An electron and a repulsive charge in a spherical cavity: local-energy bounds

In effective atomic units, H = −½∇² + 1/r acts in the 3D continuum region r < 3, with ψ = 0 at r = 3. Bound E, the lowest level with ℓ = 0, from both sides. Levels are counted within that sector.

Bounds, including intermediate ones, are rounded outwards (lower ones down, upper ones up). Gaps and shortfalls come from the printed numbers.

Since 1/r ≥ 1/3, and the lowest level without it is at least 0.5483, E ≥ 0.8816.

Put r = 3x and write the radial function as f(x). On 0 < x < 1,
  Hf = [−x f″ − 2f′ + 6f]/(18x).
The boundary condition is f(1) = 0. If f > 0 inside, E lies between the extremes of the local energy e = Hf/f (Barta). For e to stay finite, f needs f′(0) = 3f(0) (the cusp) and f″(1) = −2f′(1).

For f = a₀ + a₁x + a₂x² + a₃x³ that means 3a₀ − a₁ = 0, a₀ + a₁ + a₂ + a₃ = 0 and a₁ + 3a₂ + 6a₃ = 0, so f = 1 + 3x − 7x² + 3x³ = (1 − x)(1 + 4x − 3x²). Then e = (10 − 3x)/(3 + 12x − 9x²), which is least near x = 0.82 and greatest at x = 0, so 1.11 ≤ E ≤ 10/3.

Degree 4 allows:
  f = (1 − x)(2 + 8x + 6x² − 9x³) = 2 + 6x − 2x² − 15x³ + 9x⁴,
  f′ = 6 − 4x − 45x² + 36x³,
  f″ = −4 − 90x + 108x²,
  18x·Hf = 48x + 168x² − 270x³ + 54x⁴,
  e = (8 + 36x − 9x²)/(6 + 24x + 18x² − 27x³).
Expand both polynomials in x^j(1 − x)^(3 − j):
j | numerator | denominator | ratio
0 | 8 | 6 | 1.333
1 | 60 | 42 | 1.429
2 | 87 | 84 | 1.036
3 | 35 | 21 | 1.667
The denominators are positive, so f has no other zero and e is a weighted mean of the ratios. Rows 2 and 3, rounded outwards, prove 1.035 ≤ E ≤ 1.667. Subdivision sharpens that to 1.241 ≤ E ≤ 1.667, with e least near x = 0.50.

Degree 8 does better:
  f = (1 − x)(13 + 52x + 41x² − 39x³ − 51x⁴ + 6x⁵ + 33x⁶ − 12x⁷) = 13 + 39x − 11x² − 80x³ − 12x⁴ + 57x⁵ + 27x⁶ − 45x⁷ + 12x⁸,
  f′ = 39 − 22x − 240x² − 48x³ + 285x⁴ + 162x⁵ − 315x⁶ + 96x⁷,
  f″ = −22 − 480x − 144x² + 1140x³ + 810x⁴ − 1890x⁵ + 672x⁶,
  18x·Hf = 300x + 894x² − 240x³ − 1782x⁴ − 792x⁵ + 2682x⁶ − 1134x⁷ + 72x⁸,
  e = (50 + 199x + 159x² − 138x³ − 270x⁴ + 177x⁵ − 12x⁶)/(39 + 156x + 123x² − 117x³ − 153x⁴ + 18x⁵ + 99x⁶ − 36x⁷).
Expand both polynomials in x^j(1 − x)^(7 − j):
j | numerator | denominator | ratio
0 | 50 | 39 | 1.28205
1 | 549 | 429 | 1.27972
2 | 2403 | 1878 | 1.27955
3 | 5392 | 4203 | 1.28289
4 | 6498 | 5094 | 1.27562
5 | 4164 | 3246 | 1.28281
6 | 1319 | 1032 | 1.27810
7 | 165 | 129 | 1.27907
Rows 4 and 3, rounded outwards, prove 1.27561 ≤ E ≤ 1.28290. Subdivision sharpens that to 1.27894 ≤ E ≤ 1.28206, with e least near x = 0.96.

The next level in the sector is Δ ≈ 1.89 higher. Polynomials fitted to flatten e about a numerical solution's energy, checked exactly, give:
degree | lower | upper | gap/Δ | seconds
5 | 1.18 | 1.39 | 0.11 | 0.008
7 | 1.2767 | 1.2833 | 0.0035 | 0.01
9 | 1.27968 | 1.27981 | 6.9e-5 | 0.02
11 | 1.2797419 | 1.2797437 | 9.5e-7 | 0.02

At E ≈ 1.2797 the eigenfunction's series begins 1 + 3x − 0.839x² − 6.18x³ − 0.887x⁴ + 4.57x⁵, and f/13 begins 1 + 3x − 0.846x² − 6.15x³ − 0.923x⁴ + 4.38x⁵. The printed f of degree 8 has ⟨r⟩ ≈ 1.692, against 1.693 for the eigenfunction (both uncertified). Its bounds are 0.0017 Δ apart, while its mean energy is only 1.5e-8 Δ above E (from unrounded values). The comparison bound falls short of the best upper bound by 0.21 Δ (potential's minimum).

Local-energy bounds on the same level as the outer wall moves:
outer wall's r | lower | upper
2.1 | 2.1917 | 2.1918
2.7 | 1.4964 | 1.4965
3 | 1.2797 | 1.2798
3.9 | 0.8742 | 0.8743